Three-index conditions on a few orbitals: hydroxylamine (H₂NOH), (8e, 8o)

The model geometry is Cs, with these bond lengths in Å: N–O 1.41; N–H1, N–H2 1.02; O–H3 0.96. Angles: H1–N–O 105°, H3–O–N 104°. Dihedral: H1–N–O–H3 124°. H is the Coulomb Hamiltonian of 8 electrons in the 8 natural orbitals of a ¹A′ CASSCF/cc-pVDZ solution, with 5 inner orbitals (4 a′, 1 a″) kept full. This finite model is defined by its integrals in double precision, and its lower bounds say nothing about the continuum.

Orbitals (Cs labels; main atomic weights):
1 (a′): mixed; N 2p 36%, H1/H2 1s 23%, O 2p 19%
2 (a″): σ(N–H); N 2p 59%, H1/H2 1s 40%
3 (a′): σ(O–H3); O 2p 46%, H3 1s 21%, N 2p 17%
4 (a′): σ(N–O); O 2p 54%, N 2p 40%
5 (a′): σ*(N–O); N 2p 41%, O 2p 34%
6 (a′): σ*(O–H3); H3 1s 38%, O 2p 16%, H1/H2 1s 16%, non-valence 10%
7 (a″): σ*(N–H); H1/H2 1s 57%, N 2p 35%
8 (a′): σ*(N–H, O–H); H1/H2 1s 37%, H3 1s 22%, N 2p 14%, non-valence 10%

The determinant Φ with occupations |22220000⟩ lies at −130.9958 hartree. E is H's lowest singlet eigenvalue, in millihartree (mEh) from there, and −E will be called the correlation energy. On which orbitals must T1 and T2′ be imposed to mend the DQG lower bound?

Energy bounds are rounded outwards (lower ones down, upper ones up). The gaps and percentages that follow come from the printed numbers.

⟨H⟩ is linear in the one- and two-electron density matrices (the moments), so its minimum under conditions that every state obeys is a lower bound, here certified in interval arithmetic. The minimizing moments are called the optimum. With annihilators a, occupations n = a†a and their total N, ⟨B†B⟩ ≥ 0 for any linear combination B of monomials aa (D), a†a† (Q) or a†a (G). For aaa (T1) or a†aa (T2), the three-electron terms cancel in ⟨B†B + BB†⟩ ≥ 0. T2′ is ⟨B†B + CC†⟩ ≥ 0, where C is of type a†aa and B adds single annihilators to it. The moments are spin-invariant, and obey the sum rules ⟨X(N − 8)⟩ = ⟨XS_z⟩ = 0 for X = 1 or a†a.

Full CI (924 ¹A′ functions) gives a state Ψ with the leading weights |22220000⟩ 0.949, |22202000⟩ 0.013, |20220020⟩ 0.0048, |12120101⟩ 0.0043, |11220011⟩ 0.0035, |22020200⟩ 0.0031 and occupations 1.980, 1.977, 1.977, 1.962, 0.038, 0.023, 0.022, 0.022. Ψ proves E ≤ −113.113 and is numerically exact, so a lower bound's gap to that is its own slack. DQG gives E ≥ −120.41 in 0.8 s, a gap of 7.297 mEh, or 6.5% of the correlation energy.

Restricted to k orbitals, T1 and T2′ are matrices with one row for each operator, or k(2k² − k + 1) spin-adapted rows. The DQG optimum, with (uncertified) occupations 1.977, 1.975, 1.974, 1.960, 0.040, 0.024, 0.025, 0.025, violates them by over 10⁻⁵ on 2 of the 28 pairs, 14 of the 56 triples and 41 of the 70 quadruples of orbitals. An eigenvalue is the least value of a condition's mean square over B with coefficients of norm 1. Each line below adds the conditions on one of the most violated sets to DQG, or on all sets of a size at once, as separate matrices.
orbitals | rows | lowest eigenvalue | E ≥ | DQG gap closed
{4,5} | 14 | −0.00010 | −120.41 | 0%
{2,7} | 14 | −0.00003 | −120.41 | 0%
{4,5,8} | 48 | −0.0013 | −120.24 | 2.3%
{3,4,5} | 48 | −0.0012 | −120.32 | 1.2%
{2,7,8} | 48 | −0.00048 | −120.40 | 0.1%
{3,4,5,8} | 116 | −0.0036 | −119.55 | 12%
{1,4,5,6} | 116 | −0.0027 | −119.91 | 6.9%
{2,4,5,7} | 116 | −0.0024 | −120.00 | 5.6%
{4,5,6,8} | 116 | −0.0020 | −120.13 | 3.8%
all pairs | 392 | – | −120.41 | 0%
all triples | 2688 | – | −120.16 | 3.4%
all quadruples | 8120 | – | −118.62 | 25%

Now grow the best of those quadruples, 3 [σ(O–H3)], 4 [σ(N–O)], 5 [σ*(N–O)] and 8 [σ*(N–H, O–H)], by adding each time the orbital that exposes the lowest eigenvalue. The DQG optimum violates T1 on the set. Take B₁ = a₅↑a₄↓a₄↑ and B₂ = a₅↑a₄↑a₃↓ (braces are anticommutators).
rounded mean of | Ψ | DQG
{B₁†, B₁} = n₄↑n₄↓n₅↑ + (1−n₄↑)(1−n₄↓)(1−n₅↑) = 1 − n₄↑ − n₄↓ − n₅↑ + n₄↑n₄↓ + n₄↑n₅↑ + n₄↓n₅↑ | 0.0015 | 0.0007
{B₂†, B₂} = n₃↓n₄↑n₅↑ + (1−n₃↓)(1−n₄↑)(1−n₅↑) | 0.0015 | 0.0004
{B₁†, B₂} = −[n₄↑n₅↑ − (1−n₄↑)(1−n₅↑)]a†₄↓a₃↓ = (1 − n₄↑ − n₅↑)a†₄↓a₃↓ | −0.0007 | −0.0014
In the last column the cross term's size exceeds the Cauchy–Schwarz limit √(0.0007×0.0004) = 0.0005. For B = B₁ + B₂, ⟨B†B + BB†⟩ = 0.0007 + 0.0004 − 2×0.0014 = −0.0017, against 0.0016 in Ψ.
The DQG optimum violates T2′ on the set. Take B₁ = a†₈↓a₅↑a₃↑ and B₂ = a†₅↓a₅↑a₄↑.
rounded mean of | Ψ | DQG
{B₁†, B₁} = n₃↑n₅↑(1−n₈↓) + (1−n₃↑)(1−n₅↑)n₈↓ = n₈↓ + n₃↑n₅↑ − n₃↑n₈↓ − n₅↑n₈↓ | 0.0199 | 0.0179
{B₂†, B₂} = n₄↑n₅↑(1−n₅↓) + (1−n₄↑)(1−n₅↑)n₅↓ | 0.0015 | −0.0001
{B₁†, B₂} = −[n₅↑ + (1−n₅↑)]a†₃↑a†₅↓a₈↓a₄↑ = −a†₃↑a†₅↓a₈↓a₄↑ | −0.0021 | −0.0037
The last column's −0.0001 for B₂ is already impossible, and the cross term makes it worse. For B = B₁ + 3B₂, ⟨B†B + BB†⟩ = 0.0179 − 9×0.0001 − 6×0.0037 = −0.0052, against 0.0208 in Ψ. With 116 rows on {3,4,5,8} (0.8 s), E ≥ −119.55: 12% of the DQG gap is closed.

Adding orbital 1, 2, 6 or 7 would expose an eigenvalue of −0.0026, −0.0011, −0.0030 or −0.00089, so 6 [σ*(O–H3)] is next. The previous optimum violates T1 on the enlarged set. Take B₁ = a₆↓a₄↑a₃↑, B₂ = a₅↑a₄↑a₃↓ and B₃ = a₅↑a₄↓a₄↑.
rounded mean of | Ψ | optimum
{B₁†, B₁} = n₃↑n₄↑n₆↓ + (1−n₃↑)(1−n₄↑)(1−n₆↓) = 1 − n₃↑ − n₄↑ − n₆↓ + n₃↑n₄↑ + n₃↑n₆↓ + n₄↑n₆↓ | 0.00530 | 0.00235
{B₂†, B₂} = n₃↓n₄↑n₅↑ + (1−n₃↓)(1−n₄↑)(1−n₅↑) | 0.00152 | 0.00108
{B₃†, B₃} = n₄↑n₄↓n₅↑ + (1−n₄↑)(1−n₄↓)(1−n₅↑) | 0.00146 | 0.00106
{B₁†, B₂} = [n₄↑ + (1−n₄↑)]a†₃↑a†₆↓a₅↑a₃↓ = a†₃↑a†₆↓a₅↑a₃↓ | 0.00013 | 0.00006
{B₁†, B₃} = −[n₄↑ + (1−n₄↑)]a†₃↑a†₆↓a₅↑a₄↓ = −a†₃↑a†₆↓a₅↑a₄↓ | −0.00013 | −0.00111
{B₂†, B₃} = −[n₄↑n₅↑ − (1−n₄↑)(1−n₅↑)]a†₃↓a₄↓ = (1 − n₄↑ − n₅↑)a†₃↓a₄↓ | −0.00066 | −0.00093
For B = B₁ + 2B₂ + 2B₃, the last column gives ⟨B†B + BB†⟩ = 0.00235 + 4×0.00108 + 4×0.00106 + 4×0.00006 − 4×0.00111 − 8×0.00093 = −0.00073, against 0.01194 in Ψ.
The previous optimum violates T2′ on the enlarged set. Take B₁ = a†₅↓a₆↑a₅↑, B₂ = a†₄↓a₅↑a₄↑ and B₃ = a†₃↓a₅↑a₄↑.
rounded mean of | Ψ | optimum
{B₁†, B₁} = n₅↑(1−n₅↓)n₆↑ + (1−n₅↑)n₅↓(1−n₆↑) = n₅↓ − n₅↑n₅↓ + n₅↑n₆↑ − n₅↓n₆↑ | 0.00354 | 0.00307
{B₂†, B₂} = n₄↑(1−n₄↓)n₅↑ + (1−n₄↑)n₄↓(1−n₅↑) | 0.00139 | 0.00108
{B₃†, B₃} = (1−n₃↓)n₄↑n₅↑ + n₃↓(1−n₄↑)(1−n₅↑) | 0.00133 | 0.00106
{B₁†, B₂} = −[n₅↑ + (1−n₅↑)]a†₄↓a†₆↑a₅↓a₄↑ = −a†₄↓a†₆↑a₅↓a₄↑ | −0.00002 | −0.00015
{B₁†, B₃} = −[n₅↑ + (1−n₅↑)]a†₃↓a†₆↑a₅↓a₄↑ = −a†₃↓a†₆↑a₅↓a₄↑ | −0.00013 | −0.00111
{B₂†, B₃} = −[n₄↑n₅↑ − (1−n₄↑)(1−n₅↑)]a†₃↓a₄↓ = (1 − n₄↑ − n₅↑)a†₃↓a₄↓ | −0.00066 | −0.00093
For B = B₁ + 2B₂ + 2B₃, the last column gives ⟨B†B + BB†⟩ = 0.00307 + 4×0.00108 + 4×0.00106 − 4×0.00015 − 4×0.00111 − 8×0.00093 = −0.00085, against 0.00854 in Ψ. With 230 rows on {3,4,5,6,8} (1.3 s), E ≥ −119.10: 18% of the DQG gap is closed.

Adding orbital 1, 2 or 7 would expose an eigenvalue of −0.0047, −0.0014 or −0.0013, so 1 [mixed] is next. The previous optimum violates T1 on the enlarged set. Take B₁ = a₈↑a₆↑a₄↑ and B₂ = a₈↑a₅↑a₁↑.
rounded mean of | Ψ | optimum
{B₁†, B₁} = n₄↑n₆↑n₈↑ + (1−n₄↑)(1−n₆↑)(1−n₈↑) = 1 − n₄↑ − n₆↑ − n₈↑ + n₄↑n₆↑ + n₄↑n₈↑ + n₆↑n₈↑ | 0.0167 | 0.0168
{B₂†, B₂} = n₁↑n₅↑n₈↑ + (1−n₁↑)(1−n₅↑)(1−n₈↑) | 0.0050 | 0.0025
{B₁†, B₂} = [n₈↑ + (1−n₈↑)]a†₄↑a†₆↑a₅↑a₁↑ = a†₄↑a†₆↑a₅↑a₁↑ | −0.0059 | −0.0073
In the last column the cross term's size exceeds the Cauchy–Schwarz limit √(0.0168×0.0025) = 0.0065. For B = B₁ + 2B₂, ⟨B†B + BB†⟩ = 0.0168 + 4×0.0025 − 4×0.0073 = −0.0024, against 0.0131 in Ψ.
The previous optimum violates T2′ on the enlarged set. Take B₁ = a†₁↓a₈↑a₄↑, B₂ = a†₅↓a₆↑a₅↑ and B₃ = a†₁↓a₅↑a₄↑, with {B₁†, B₂} = 0.
rounded mean of | Ψ | optimum
{B₁†, B₁} = (1−n₁↓)n₄↑n₈↑ + n₁↓(1−n₄↑)(1−n₈↑) = n₁↓ − n₁↓n₄↑ − n₁↓n₈↑ + n₄↑n₈↑ | 0.01956 | 0.01939
{B₂†, B₂} = n₅↑(1−n₅↓)n₆↑ + (1−n₅↑)n₅↓(1−n₆↑) | 0.00354 | 0.00339
{B₃†, B₃} = (1−n₁↓)n₄↑n₅↑ + n₁↓(1−n₄↑)(1−n₅↑) | 0.00142 | 0.00157
{B₁†, B₃} = [(1−n₁↓)n₄↑ − n₁↓(1−n₄↑)]a†₈↑a₅↑ = −(n₁↓ − n₄↑)a†₈↑a₅↑ | 0.00355 | 0.00409
{B₂†, B₃} = −[n₅↑ + (1−n₅↑)]a†₁↓a†₆↑a₅↓a₄↑ = −a†₁↓a†₆↑a₅↓a₄↑ | −0.00038 | −0.00189
For B = B₁ − 2B₂ − 4B₃, the last column gives ⟨B†B + BB†⟩ = 0.01939 + 4×0.00339 + 16×0.00157 − 8×0.00409 − 16×0.00189 = −0.00489, against 0.02196 in Ψ. With 402 rows on {1,3,4,5,6,8} (3.3 s), E ≥ −116.96: 47% of the DQG gap is closed.

Adding orbital 2 or 7 would expose an eigenvalue of −0.0022 or −0.0018, so 2 [σ(N–H)] is next. With 644 rows on {1,2,3,4,5,6,8} (4.5 s), E ≥ −116.36: 56% of the DQG gap is closed.

Orbital 7 [σ*(N–H)] comes last. With 968 rows on {1,2,3,4,5,6,7,8} (9.8 s), E ≥ −113.401: 96% of the DQG gap is closed, and 0.288 mEh (0.25% of the correlation energy) is left.

So 7 of the 8 orbitals, with 67% of the rows, bring 58% of what all 8 gain.